Bounds from concavity in the Kondo lattice model on the cross-linked ladder at n = 1/3

Spin-½ electrons move on an infinite one-dimensional lattice with sites A and B in each cell. Each site i also has a localized spin ½, labelled i′. Each cell's bonds, with the far end's cell offset in brackets, are of three types:
  α (legs): A–A(1), B–B(1), with t = 1
  β (rungs): A–B, with t = 1.5
  γ (diagonals): A–B(1), B–A(1), with t = −0.2
Each site has five bonds.

  H = −Σ_bonds t T_ij + Σ_sites J_K S_i·S_i′,

with T_ij = Σ_σ (c†_iσ c_jσ + h.c.), n_i = n_i↑ + n_i↓ and S_i the spin at i. Here J_K = 0.5. There are n = 1/3 electrons per site, or 2/3 per cell, and e is the ground-state energy per site. What do energy bounds at other values of J_K prove about w = ⟨∂H/∂J_K⟩ per site, in any ground state at J_K = 0.5?

Bounds on e and w are rounded outwards (lower ones down, upper ones up). Gaps come from the printed numbers.

Here w = ⟨S_i·S_i′⟩, averaged over equivalent terms. The ground state at J_K = 0.5 is a trial state at any other J_K, so e(J_K) ≤ e(0.5) + (J_K − 0.5)w. A lower bound at a larger J_K therefore limits w from below, and one at a smaller J_K from above.

Lower bounds come from Anderson's argument. In a symmetry-averaged state equivalent terms have equal means, so one cell of H − μ Σ n_i has the same mean as any cluster operator h with the same total coefficient for each type of term. That mean is at least the lowest level of h over all particle numbers. All sites are equivalent. The coefficients are optimized on the sites A0 B0 A1, and then on A0 B0 A1 B1 A2, there with T_ij and S_i·S_j allowed on further pairs, in 5 s a point. Sites are named by position, so B1 is site B of cell 1. Upper bounds are from matrix-product states of bond dimension up to 56. The gap between the two is given relative to the energy that the upper bound gains over uncorrelated sites, filled at random so as to minimize just the on-site terms.

At J_K = 0.5, with sites numbered from 1 as listed, the coefficients on three sites, at μ = −3.24, round to
  h = −2 T_13 − 1.5 T_12 + 0.4 T_23 + 0.38 S_1·S_1′ + 0.3 S_2·S_2′ + 0.32 S_3·S_3′ + 3.6 n_1 + 1.18 n_2 + 1.7 n_3.
With 0, 1, 2, … electrons the lowest levels are about 0.00, −0.059, 0.15, 1.01, 2.17, 7.37, 12.96. The proved minimum gives e ≥ [−0.0588 − 3.24 × 2/3]/2 ≥ −1.110.

At J_K = 1, the coefficients on three sites, at μ = −3.07, round to
  h = −2 T_13 − 1.5 T_12 + 0.4 T_23 + 0.81 S_1·S_1′ + 0.55 S_2·S_2′ + 0.64 S_3·S_3′ + 3.51 n_1 + 1.04 n_2 + 1.59 n_3.
The levels are about 0.00, −0.343, −0.23, 0.46, 1.66, 6.56, 12.28. The proved minimum gives e ≥ [−0.3434 − 3.07 × 2/3]/2 ≥ −1.196.

The table's other lower bounds, including all those on 5 sites, come from separate certificates that are not shown. Unless stated otherwise, what follows uses the better lower bound in each row.
J_K | lower bound, 3 sites | lower bound, 5 sites | upper bound | uncorrelated sites | gap
0 | −1.034 | −1.034 | – | – | –
0.125 | −1.052 | −1.037 | – | – | –
0.25 | −1.070 | −1.041 | −0.942 | −0.063 | 11%
0.375 | −1.090 | −1.046 | – | – | –
0.5 | −1.110 | −1.052 | −0.949 | −0.125 | 13%
0.75 | −1.152 | −1.067 | – | – | –
1 | −1.196 | −1.087 | −0.982 | −0.250 | 14%
1.5 | −1.288 | −1.140 | – | – | –
2 | −1.384 | −1.215 | – | – | –

The chords from J_K = 0.5 are:
  to 0: w ≤ (−0.949 + 1.034)/0.5 ≤ 0.170
  to 0.125: w ≤ (−0.949 + 1.037)/0.375 ≤ 0.235
  to 0.25: w ≤ (−0.949 + 1.041)/0.25 ≤ 0.368
  to 0.375: w ≤ (−0.949 + 1.046)/0.125 ≤ 0.776
  to 0.75: w ≥ (−1.067 + 0.949)/0.25 ≥ −0.472
  to 1: w ≥ (−1.087 + 0.949)/0.5 ≥ −0.276
  to 1.5: w ≥ (−1.140 + 0.949) ≥ −0.191
  to 2: w ≥ (−1.215 + 0.949)/1.5 ≥ −0.178
So −0.178 ≤ w ≤ 0.170, from J_K = 2 and 0. The trial state has −0.038 (uncertified). With three sites the range is −0.290 to 0.170. The short chord to 0.75 is not the best, and over so small a step the gap 0.103 amounts to 0.41 in w.

At J_K = 0.25 the best chords go to 2 and 0: w ≥ (−1.215 + 0.942)/1.75 ≥ −0.156 and w ≤ (−0.942 + 1.034)/0.25 ≤ 0.368, against −0.019 in the trial state.
At J_K = 1 the best chords go to 2 and 0: w ≥ (−1.215 + 0.982) ≥ −0.233 and w ≤ (−0.982 + 1.034) ≤ 0.052, against −0.089 in the trial state.
These two ranges overlap, so they do not prove that w changes at all. Concavity also fills in the table: e(0.625) is at least the average of −1.052 and −1.067, so at least −1.060, and at most −0.949 + 0.125 × (0.170) ≤ −0.927.